Sum-rule bounds on the polarizability of PSe⁺

PSe⁺ has a bond of 1.96 Å, with z pointing from P to Se. Ĥ is the Coulomb Hamiltonian of 8 electrons (40 more are frozen) in 8 orbitals: 11σ² 12σ² 5π⁴ of Hartree–Fock (RHF) in aug-cc-pVDZ, and the 4 virtual combinations spanning their coupled response to an electric field along z. Its rounded integrals define a finite-basis problem, not the continuum one. Energies are in Eh, with totals counted from E(RHF) = −2740.263 Eh. The Fock levels are 11σ −0.940 (56% on P), 12σ −0.708 (54% on P), 5π −0.664 (66% on Se), v₁ −0.234, v₂ −0.035 and v₃ 0.202. Percentages are uncertified weights of orbitals on atoms and, below, of vectors in excitations i → a of the RHF determinant (only the largest are listed).

ψ is the lowest of 492 ¹A₁ states (in C₂v). An excited state n, at ω above it, has strength s = |⟨n|Z|ψ⟩|², where Z sums the electrons' coordinates. Bound α_zz = 2Σs/ω in atomic units, from the sums m_k = Σsωᵏ, which are expectation values in ψ, and a sharp floor under ω. Bounds are rounded outwards. Widths are taken from the printed bounds; other table entries, intermediate steps and diagnostics use unrounded values.

Z takes ψ into 491 excited ¹A₁ states, as 49% 5π → v₁ and 40% 12σ → v₂. The lowest (97% 5π → v₁) has ω ≥ Δ = 0.200. Both ψ and Δ come from an untimed diagonalization, and are then verified. The sums are m₀ = 11.1593, m₁ = 4.80556, m₂ = 2.13569 and m₃ = 0.999035. Putting every ω at Δ gives Unsöld's α_zz ≤ 2m₀/Δ = 22.319/0.200 ≈ 112. The mean is a₁ = m₁/m₀ = 0.43063, so by convexity α_zz ≥ 22.319/0.43063 ≈ 51.8. With the variance b₁² = m₂/m₀ − a₁² ≈ 0.00594, the worst case is a 2×2 matrix with elements a₁, b₁ and a* that has one level at Δ. That needs a* = 0.200 + 0.00594/(0.43063 − 0.200) ≈ 0.226, so α_zz ≤ 22.319/(0.43063 − 0.00594/0.2257) ≈ 56. From m₃ the true element is a₂ ≈ 0.7670, and 22.319/(0.43063 − 0.00594/0.7670) ≈ 52.7 is a lower bound again. In general the sums through m_2k fix k Lanczos steps, and α_zz = 2m₀/(a₁ − b₁²/(a₂ − b₂²/…)). As the derivatives of 1/ω alternate in sign, this is too low when cut off after a_k (Gauss), and too high when closed by the a* that puts a pole at Δ (Radau):
k | a_k | b_k | a* | α_zz ≥ | ≤ | width/middle
1 | 0.4306 | 0.07705 | 0.2257 | 51.8 | 55.2 | 6.4%
2 | 0.7670 | 0.5698 | 0.7999 | 52.7 | 53.9 | 2.3%
3 | 1.550 | 0.6851 | 0.8259 | 53.14 | 53.52 | 0.71%
4 | 1.848 | 0.7285 | 0.7192 | 53.24 | 53.37 | 0.24%
5 | 2.155 | 0.8286 | 0.6782 | 53.270 | 53.301 | 0.058%
6 | 2.246 | 0.9381 | 0.7614 | 53.2754 | 53.2831 | 0.014%

The 6 steps take 2 ms. At k = 2, Gauss puts the rounded strengths 10.65 at 0.414 and 0.51 at 0.784, and Radau 0.62 at 0.200, 10.50 at 0.441 and 0.04 at 1.357. The uncertified spectrum's main lines are 2.31 at 0.317 (77% 5π → v₁), 7.68 at 0.453 (70% 12σ → v₂) and 0.953 at 0.463 (48% 12σ² → v₁²). Radau's pole at Δ gives 11% of its bound, but that level is dark. The upper side has 55% of the unrounded slack. The oscillator strengths sum to 2m₁ = 9.61, against 8 active electrons, and Kirkwood's continuum formula 4m₀²/8 = 62.26 is no lower bound here: it exceeds the upper one.

For comparison, coupled Hartree–Fock with all electrons and all of aug-cc-pVDZ gives α_zz = 55.9 (uncertified). At a frequency ν < 0.200, 2/ω becomes 1/(ω − ν) + 1/(ω + ν). At k = 6, the ν² coefficient of α_zz lies in [331.3, 333.2], and α_zz(ν) in:
ν | k = 1 | k = 2 | k = 6
0.06 | [52.8, 57.1] | [53.8, 55.4] | [54.499, 54.516]
0.12 | [56.1, 64.8] | [57.5, 61.2] | [58.595, 58.673]
0.18 | [62.7, 111.1] | [64.8, 89.8] | [67.3, 68.6]

Changing P–Se from 1.96 Å, with new orbitals:
P–Se | Δ | m₀ | a₁ | b₁ | α_zz at k = 1 | at k = 6
1.70 Å | 0.258 | 9.636 | 0.4624 | 0.0649 | [41.6, 43.1] | [42.3018, 42.3043]
2.30 Å | 0.147 | 13.04 | 0.3993 | 0.0925 | [65.3, 74.1] | [68.743, 68.768]

So α_zz rises at each step from 1.70 Å to 2.30 Å.